The scattering length of the potential (2 + r)/(1 + r)⁶ in the s wave, bounded by its Born series

In the continuum in three dimensions, H = −∇² + g v(r) (ħ = 1, mass ½), with v(r) = (2 + r)/(1 + r)⁶. At zero energy and ℓ = 0 the radial function R approaches 1 − a/r. How tightly do N Born terms confine a at g = −10.8 and g = 80, and what changes with v multiplied by 1/(1 + r)²?

Bounds are rounded outwards (lower ones down, upper ones up), as is the limit on the eigenvalues x, but coefficients in formulas go to the nearest. Percentages, except shares of μ, come from the printed numbers.

Expand r R = Σ(−g)ⁿfₙ from the free solution f₀ = y − 1, where y = 1 + r. Later orders are bounded and solve −fₙ₊₁″ = v fₙ with fₙ₊₁(0) = 0. Then a = m₀g − m₁g² + m₂g³ − …, with mₙ = fₙ₊₁(∞).

v f₀ = 1/y⁴ − 1/y⁶
f₁ = 7/60 − 1/(6y²) + 1/(20y⁴)
m₀ = 7/60 ≈ 0.1166667
v f₁ = 7/(60y⁵) + 7/(60y⁶) − 1/(6y⁷) − 1/(6y⁸) + 1/(20y⁹) + 1/(20y¹⁰)
f₂ = 4/525 − 7/(720y³) − 7/(1200y⁴) + 1/(180y⁵) + 1/(252y⁶) − 1/(1120y⁷) − 1/(1440y⁸)
m₁ = 4/525 ≈ 0.007619048
v f₂ = 4/(525y⁵) + 4/(525y⁶) − 7/(720y⁸) − 7/(450y⁹) − 1/(3600y¹⁰) + 1/(105y¹¹) + 31/(10080y¹²) − 1/(630y¹³) − 1/(1440y¹⁴)
f₃ = 57457/92664000 − 1/(1575y³) − 1/(2625y⁴) + 1/(4320y⁶) + 1/(3600y⁷) + 1/(259200y⁸) − 1/(9450y⁹) − 31/(1108800y¹⁰) + 1/(83160y¹¹) + 1/(224640y¹²)
m₂ = 57457/92664000 ≈ 0.0006200574
m₃ ≈ 0.00005208132, m₄ ≈ 4.401805×10⁻⁶, m₅ ≈ 3.725320×10⁻⁷, m₆ ≈ 3.153750×10⁻⁸

These are moments of a positive measure μ on the eigenvalues x of the Birman–Schwinger kernel K = √v (−∇²)⁻¹ √v, and a = ∫ g dμ/(1 + gx). Here Tr K = 2/15 ≈ 0.13333 and Tr K² = 193/25200 ≈ 0.0076587, which exceeds each x², so 0 < x < 1/11.4. For g > −11.4, Jensen's inequality for dμ shows that (7g/60)/(1 + 16g/245) is below a for repulsion and above it for attraction. For x dμ it gives a ≤ 7g/60 − (4g²/525)/(1 + 0.0813825g). For (1 − 11.4x)dμ, whose mean is (m₁ − 11.4m₂)/(m₀ − 11.4m₁) ≈ 0.0184637, it gives a ≥ 0.0377568g/(1 + 0.0184637g) + 0.0789099g/(1 + 5g/57). With m₀m₂ − m₁² ≈ 0.000014290, m₀m₃ − m₁m₂ ≈ 1.3519×10⁻⁶ and m₁m₃ − m₂² ≈ 1.2339×10⁻⁸, the two-point Gauss rule sharpens the first formula to (7g/60 + 0.00341810g²)/(1 + 0.0946041g + 0.000863451g²). Decimals are shown rounded, while these formulas, the Born sums and the bounds use unrounded ones. The tables use such rules for N moments, fixing nodes at the ends of the range as needed (Radau, Lobatto), and gaps are relative to a as found by direct integration.

At g = −10.8 the sector has no bound state, since 10.8 < 11.4:
N | Born sum | lower | upper | gap
1 | −1.260 | −24.0 | −1.2 | 204%
2 | −2.149 | −18.2 | −4.2 | 125%
3 | −2.930 | −16.8 | −8.6 | 73%
4 | −3.638 | −15.8 | −10.90 | 44%
5 | −4.285 | −13.5 | −11.169 | 21%
6 | −4.876 | −11.49 | −11.18798 | 2.7%
7 | −5.417 | −11.202 | −11.188733 | 0.12%
Direct integration (uncertified) gives −11.188760, so the four-term sum misses by 67% and the Gauss rule by 2.6%.

At g = 80 the series diverges, its radius being below m₀/m₁ ≈ 15.31:
N | Born sum | lower | upper | gap
1 | 9.333 | 1.16 | 9.34 | 353%
2 | −39.43 | 1.49 | 3.26 | 76%
3 | 278.0 | 2.00 | 2.85 | 37%
4 | −1855 | 2.21 | 2.62 | 18%
5 | 12570 | 2.237 | 2.346 | 4.7%
6 | −85090 | 2.3117 | 2.340 | 1.2%
7 | 576300 | 2.3126 | 2.31734 | 0.20%
Direct integration (uncertified) gives 2.31650, so the upper bound has 74% of the slack at N = 4.

With v multiplied by 1/(1 + r)²:
v f₀ = 1/y⁶ − 1/y⁸
f₁ = 11/420 − 1/(20y⁴) + 1/(42y⁶)
m₀ = 11/420 ≈ 0.02619048
v f₁ = 11/(420y⁷) + 11/(420y⁸) − 1/(20y¹¹) − 1/(20y¹²) + 1/(42y¹³) + 1/(42y¹⁴)
f₂ = 1292/1576575 − 11/(12600y⁵) − 11/(17640y⁶) + 1/(1800y⁹) + 1/(2200y¹⁰) − 1/(5544y¹¹) − 1/(6552y¹²)
m₁ = 1292/1576575 ≈ 0.0008194980
m₂ ≈ 0.00002988448, m₃ ≈ 1.114358×10⁻⁶
Now Tr K = 2/35 ≈ 0.057143 and Tr K² = 1877/1261260 ≈ 0.0014882, so 0 < x < 1/25. For g > −25, 0.00835380g/(1 + 0.0126926g) + 0.0178367g/(1 + g/25) ≤ a ≤ 11g/420 − (1292g²/1576575)/(1 + 0.0364668g). At g = −10.8 that is −0.4438 ≤ a ≤ −0.4405, around the integrated −0.441551, a gap of 0.75% instead of 73%. The Gauss rule (11g/420 + 0.000287240g²)/(1 + 0.0422573g + 0.000181183g²) gives a ≤ −0.441525. Numerically, the largest x is 1/26.68 instead of 1/11.81, and its share of μ 81% instead of 73%.